Testing eleven moments of four fermion modes

The c are fermion operators, and n = c†c. Does any state have these means?
  (a) ⟨n₁⟩ = 0.6, ⟨n₂⟩ = 0.4, ⟨n₃⟩ = 0.5, ⟨n₄⟩ = 0.5, ⟨n₁n₂⟩ = 0.4, ⟨n₂n₄⟩ = 0, ⟨n₃n₄⟩ = 0.4, ⟨c†₂c₄⟩ = 0.2, ⟨n₁c†₂c₄⟩ = 0.2, ⟨n₁c†₃c₄⟩ = −0.2, ⟨n₂c†₃c₄⟩ = 0
  (b) ⟨n₁⟩ = 0.82, ⟨n₂⟩ = 0.34, ⟨n₃⟩ = 0.42, ⟨n₄⟩ = 0.42, ⟨n₁n₂⟩ = 0.18, ⟨n₂n₄⟩ = 0.08, ⟨n₃n₄⟩ = 0.02, ⟨c†₂c₄⟩ = 0.28, ⟨n₁c†₂c₄⟩ = 0.24, ⟨n₁c†₃c₄⟩ = 0.32, ⟨n₂c†₃c₄⟩ = 0.08
  (c) ⟨n₁⟩ = 0.32, ⟨n₂⟩ = 0.7, ⟨n₃⟩ = 0.4, ⟨n₄⟩ = 0.98, ⟨n₁n₂⟩ = 0.26, ⟨n₂n₄⟩ = 0.54, ⟨n₃n₄⟩ = 0.34, ⟨c†₂c₄⟩ = 0.3, ⟨n₁c†₂c₄⟩ = −0.2, ⟨n₁c†₃c₄⟩ = 0, ⟨n₂c†₃c₄⟩ = −0.1
  (d) ⟨n₁⟩ = 0.36, ⟨n₂⟩ = 0.68, ⟨n₃⟩ = 0.8, ⟨n₄⟩ = 0.16, ⟨n₁n₂⟩ = 0.04, ⟨n₂n₄⟩ = 0, ⟨n₃n₄⟩ = 0, ⟨c†₂c₄⟩ = −0.08, ⟨n₁c†₂c₄⟩ = −0.08, ⟨n₁c†₃c₄⟩ = 0.16, ⟨n₂c†₃c₄⟩ = 0

(a) For A = x₁·n₁ + x₂·n₂ + x₃·c†₂c₄ + x₄·c†₄c₃ with real x, every state has ⟨A†A⟩ = xᵀMx ≥ 0 (the G condition). Here Mᵢⱼ is the real part of ⟨Oᵢ†Oⱼ⟩, for the operators O in A. The given means are real, so the adjoint of each operator has the same mean:
  M₁₁ = ⟨n₁⟩; M₁₂ = ⟨n₁n₂⟩; M₁₃ = ⟨n₁c†₂c₄⟩; M₁₄ = ⟨n₁c†₃c₄⟩
  M₂₂ = ⟨n₂⟩; M₂₃ = ⟨c†₂c₄⟩; M₂₄ = ⟨n₂c†₃c₄⟩
  M₃₃ = ⟨n₄⟩ − ⟨n₂n₄⟩; M₃₄ = 0
  M₄₄ = ⟨n₃⟩ − ⟨n₃n₄⟩
With the given numbers, M = [[0.6, 0.4, 0.2, −0.2], [0.4, 0.4, 0.2, 0], [0.2, 0.2, 0.5, 0], [−0.2, 0, 0, 0.1]]. No principal 2 × 2 minor is negative. Completing squares,
  10xᵀMx = (−2x₁ + x₄)² + 2(x₁ + 2x₂ + x₃)² + (1/3)(−2x₂ + 3x₃)² − (16/3)x₂².

The squared forms are independent, so a negative coefficient makes xᵀMx negative for some x, and no state has these means. For example, A = n₁ − n₂ + c†₄c₃ demands ⟨n₁⟩ + ⟨n₂⟩ + ⟨n₃⟩ − 2⟨n₁n₂⟩ − ⟨n₃n₄⟩ + 2⟨n₁c†₃c₄⟩ − 2⟨n₂c†₃c₄⟩ ≥ 0, but 0.6 + 0.4 + 0.5 − 2·0.4 − 0.4 + 2·(−0.2) = −0.1.

(b) With the given numbers, M = [[0.82, 0.18, 0.24, 0.32], [0.18, 0.34, 0.28, 0.08], [0.24, 0.28, 0.34, 0], [0.32, 0.08, 0, 0.4]]. Completing squares,
  50xᵀMx = (4/5)(4x₁ + x₂ + 5x₄)² + (1/17)(12x₁ + 14x₂ + 17x₃)² + (1/33745)(−347x₁ + 397x₂)² + (6416/397)x₁².

No square has a negative coefficient, which proves nothing by itself. But the means are those of 3|1100⟩ + 4|1010⟩ + 4|1001⟩ − 2|0110⟩ − 2|0101⟩ + |0011⟩ (created in the order of the modes), of squared norm 50.

(c) With the given numbers, M = [[0.32, 0.26, −0.2, 0], [0.26, 0.7, 0.3, −0.1], [−0.2, 0.3, 0.44, 0], [0, −0.1, 0, 0.06]]. Completing squares,
  50xᵀMx = (1/3)(−5x₂ + 3x₄)² + (1/16)(16x₁ + 13x₂ − 10x₃)² + (1/1008)(185x₂ + 126x₃)² − (2249/126)x₂².

No state has these means: A = n₁ − n₂ + c†₂c₄ − c†₄c₃ demands ⟨n₁⟩ + ⟨n₂⟩ + ⟨n₃⟩ + ⟨n₄⟩ − 2⟨c†₂c₄⟩ − 2⟨n₁n₂⟩ − ⟨n₂n₄⟩ − ⟨n₃n₄⟩ + 2⟨n₁c†₂c₄⟩ − 2⟨n₁c†₃c₄⟩ + 2⟨n₂c†₃c₄⟩ ≥ 0, but 0.32 + 0.7 + 0.4 + 0.98 − 2·0.3 − 2·0.26 − 0.54 − 0.34 + 2·(−0.2) + 2·(−0.1) = −0.2.

(d) With the given numbers, M = [[0.36, 0.04, −0.08, 0.16], [0.04, 0.68, −0.08, 0], [−0.08, −0.08, 0.16, 0], [0.16, 0, 0, 0.8]]. Completing squares,
  25xᵀMx = (4/5)(x₁ + 5x₄)² + (−x₁ − x₂ + 2x₃)² + (36/5)x₁² + 16x₂².

The means pass, and are those of −|1100⟩ + 2|1010⟩ + 2|1001⟩ + 4|0110⟩, of squared norm 25.